Ground-state bootstrap of a circuit of six Josephson junctions on three islands

Superconducting islands 1, 2 and 3 and the ground, 0, are joined by the junctions 1–0, 1–2 (area 2, flux phase π), 1–3 (flux phase π), 2–0 (area 0.5), 2–3 (area 0.5, flux phase π) and 3–0. A junction of the default area, 1, has capacitance C and Josephson energy 15, in units of e²/2C. A further capacitance 2C joins 2–3. H = 4nᵀc⁻¹n + V, where c is the capacitance matrix in units of C, nⱼ = −i ∂/∂φⱼ counts Cooper pairs, with no cut-off, and
  V = −15 cos φ₁ − 7.5 cos φ₂ − 15 cos φ₃ + 15 cos(φ₁ − φ₃) + 30 cos(φ₁ − φ₂) + 7.5 cos(φ₂ − φ₃).
Bound the ground energy E₀ on both sides.

Bounds, including derived ones, are rounded outwards (lower ones down, upper ones up). Gaps and growth factors come from the printed numbers.

Here c = [4, −2, −1; −2, 5, −2.5; −1, −2.5, 4.5], so the charging energy is 2.03125n₁² + 2.875n₁n₂ + 2.5n₁n₃ + 2.125n₂² + 3n₂n₃ + 2n₃². The ground state is invariant under (φ₁, φ₂, φ₃) → (−φ₁, −φ₂, −φ₃). For an angle θ, write i[H, θ] = 2κm with [θ, m] = i, and V′ = i[m, V]. The stationarity of m sin tθ is the recursion 2κt⟨m cos tθ m⟩ = ⟨V′ sin tθ⟩ − ½κt³⟨cos tθ⟩. For instance, at t = 1:
  θ = φ₁: κ = 2.03125, m = (65n₁ + 46n₂ + 40n₃)/65, V′ = (195 sin φ₁ + 69 sin φ₂ + 120 sin φ₃ − 75 sin(φ₁ − φ₃) − 114 sin(φ₁ − φ₂) − 9 sin(φ₂ − φ₃))/13
    ⟨m cos θ m⟩ = (6240 − 845⟨cos φ₁⟩ − 3648⟨cos φ₂⟩ − 2400⟨cos φ₃⟩ − 6240⟨cos 2φ₁⟩ − 2208⟨cos(φ₁ + φ₂)⟩ − 3840⟨cos(φ₁ + φ₃)⟩ + 3840⟨cos(φ₁ − φ₃)⟩ + 2208⟨cos(φ₁ − φ₂)⟩ + 2400⟨cos(2φ₁ − φ₃)⟩ + 3648⟨cos(2φ₁ − φ₂)⟩ + 288⟨cos(φ₁ + φ₂ − φ₃)⟩ − 288⟨cos(φ₁ − φ₂ + φ₃)⟩)/3380
  θ = φ₁ − φ₃: κ = 1.53125, m = (25n₁ − 2n₂ − 24n₃)/49, V′ = (375 sin φ₁ − 15 sin φ₂ − 360 sin φ₃ − 735 sin(φ₁ − φ₃) − 810 sin(φ₁ − φ₂) − 165 sin(φ₂ − φ₃))/49
    ⟨m cos θ m⟩ = (−23520 + 11520⟨cos φ₁⟩ + 12000⟨cos φ₃⟩ − 2401⟨cos(φ₁ − φ₃)⟩ − 5280⟨cos(φ₁ − φ₂)⟩ − 25920⟨cos(φ₂ − φ₃)⟩ − 12000⟨cos(2φ₁ − φ₃)⟩ + 480⟨cos(φ₁ + φ₂ − φ₃)⟩ − 11520⟨cos(φ₁ − 2φ₃)⟩ − 480⟨cos(φ₁ − φ₂ − φ₃)⟩ + 23520⟨cos(2φ₁ − 2φ₃)⟩ + 25920⟨cos(2φ₁ − φ₂ − φ₃)⟩ + 5280⟨cos(φ₁ + φ₂ − 2φ₃)⟩)/9604

For a real periodic F, H is the local energy ε = (H exp F)/exp F plus a positive form in the operators ∂ⱼ − ∂ⱼF. Take
  F = 1.1 cos φ₁ + 0.3 cos φ₂ + 1.7 cos φ₃ − 1.2 cos(φ₁ − φ₃) − 3 cos(φ₁ − φ₂) − 0.3 cos(φ₂ − φ₃)
  ∂₁F = −1.1 sin φ₁ + 1.2 sin(φ₁ − φ₃) + 3 sin(φ₁ − φ₂)
  ∂₂F = −0.3 sin φ₂ − 3 sin(φ₁ − φ₂) + 0.3 sin(φ₂ − φ₃)
  ∂₃F = −1.7 sin φ₃ − 1.2 sin(φ₁ − φ₃) − 0.3 sin(φ₂ − φ₃)
  ε = (−71253 − 67948 cos φ₁ − 29748 cos φ₂ − 67280 cos φ₃ + 7865 cos 2φ₁ + 3036 cos(φ₁ + φ₂) + 14960 cos(φ₁ + φ₃) + 66760 cos(φ₁ − φ₃) + 162780 cos(φ₁ − φ₂) + 612 cos 2φ₂ + 4896 cos(φ₂ + φ₃) + 21504 cos(φ₂ − φ₃) + 18496 cos 2φ₃ − 6600 cos(2φ₁ − φ₃) − 12540 cos(2φ₁ − φ₂) − 252 cos(φ₁ + φ₂ − φ₃) − 9792 cos(φ₁ − 2φ₃) + 8556 cos(φ₁ − φ₂ + φ₃) − 8304 cos(φ₁ − φ₂ − φ₃) − 3960 cos(φ₁ − 2φ₂) − 360 cos(2φ₂ − φ₃) − 1632 cos(φ₂ − 2φ₃) + 7056 cos(2φ₁ − 2φ₃) + 19440 cos(2φ₁ − φ₂ − φ₃) + 36900 cos(2φ₁ − 2φ₂) + 1584 cos(φ₁ + φ₂ − 2φ₃) + 2520 cos(φ₁ − 2φ₂ + φ₃) + 324 cos(2φ₂ − 2φ₃))/6400
A sum of squares proves ε ≥ −39.7, so E₀ ≥ −39.7.

At level L, an operator O combines products of up to L of V's exponentials, and of up to L − 1 with one nⱼ. Every state has ⟨O†O⟩ ≥ 0, and the ground state is stationary and has ⟨O†[H, O]⟩ ≥ 0 too. The least and greatest ⟨H⟩ that they allow bound E₀, by exactly checked semidefinite duals. The gap is from the lower bound to the best trial energy, relative to the zero-point energy, E₀ − min V ≈ 8.71.

L | operators | lower, from ⟨O†O⟩ alone | lower | upper | gap | seconds
1 | 16 | −39.37 | −39.03 | none | 0.099 | 0.2
2 | 94 | −38.227 | −38.179 | −36.99 | 0.0014 | 31

Trial states give E₀ ≤ −32.34 (a product state) and E₀ ≤ −38.167 (all |nⱼ| ≤ 9). With constraints left out at level 2:

restriction | lower | distance from the best trial energy grows by
no new operator uses φ₁ | −38.189 | ×1.8
no new operator uses φ₁ − φ₂ | −38.193 | ×2.2
no new operator uses φ₃ | −38.238 | ×5.9

The constraints bound other means too. The last two columns are uncertified.

mean of | certified at level 2, with ⟨H⟩ ≤ the trial energy | an optimum of ⟨O†O⟩ ≥ 0 at level 1 | product state
cos φ₁ | [0.006, 0.15] | 0.20 | 0.47
cos(φ₁ − φ₂) | [−0.92369, −0.92280] | −0.92 | −0.82
cos(φ₁ − φ₃) | [−0.34, −0.19] | −0.28 | 0.041
cos φ₂ | [−0.14, 0.01] | −0.17 | −0.46

O = 0.5 sin φ₁ − 0.2 sin φ₂ − 0.4 sin φ₃ + 0.5 sin(φ₁ − φ₃) + 0.1 sin(φ₁ − φ₂) − sin(φ₂ − φ₃) has zero mean, ⟨O[H, O]⟩ ≤ 1.625 and ⟨O²⟩ ≥ 2.972, so E₁ − E₀ ≤ 0.547 (diagonalization gives 0.435). With a flux phase of 0 on junction 2–3 instead, level 2 and a trial state put E₀ in [−50.4587, −50.4543], lower by at least 12.2. The harmonic approximation min V + ½Σω, with min V ≈ −46.875 and ω ≈ 2.02, 7.41, 9.22, gives −37.55, which is provably too high.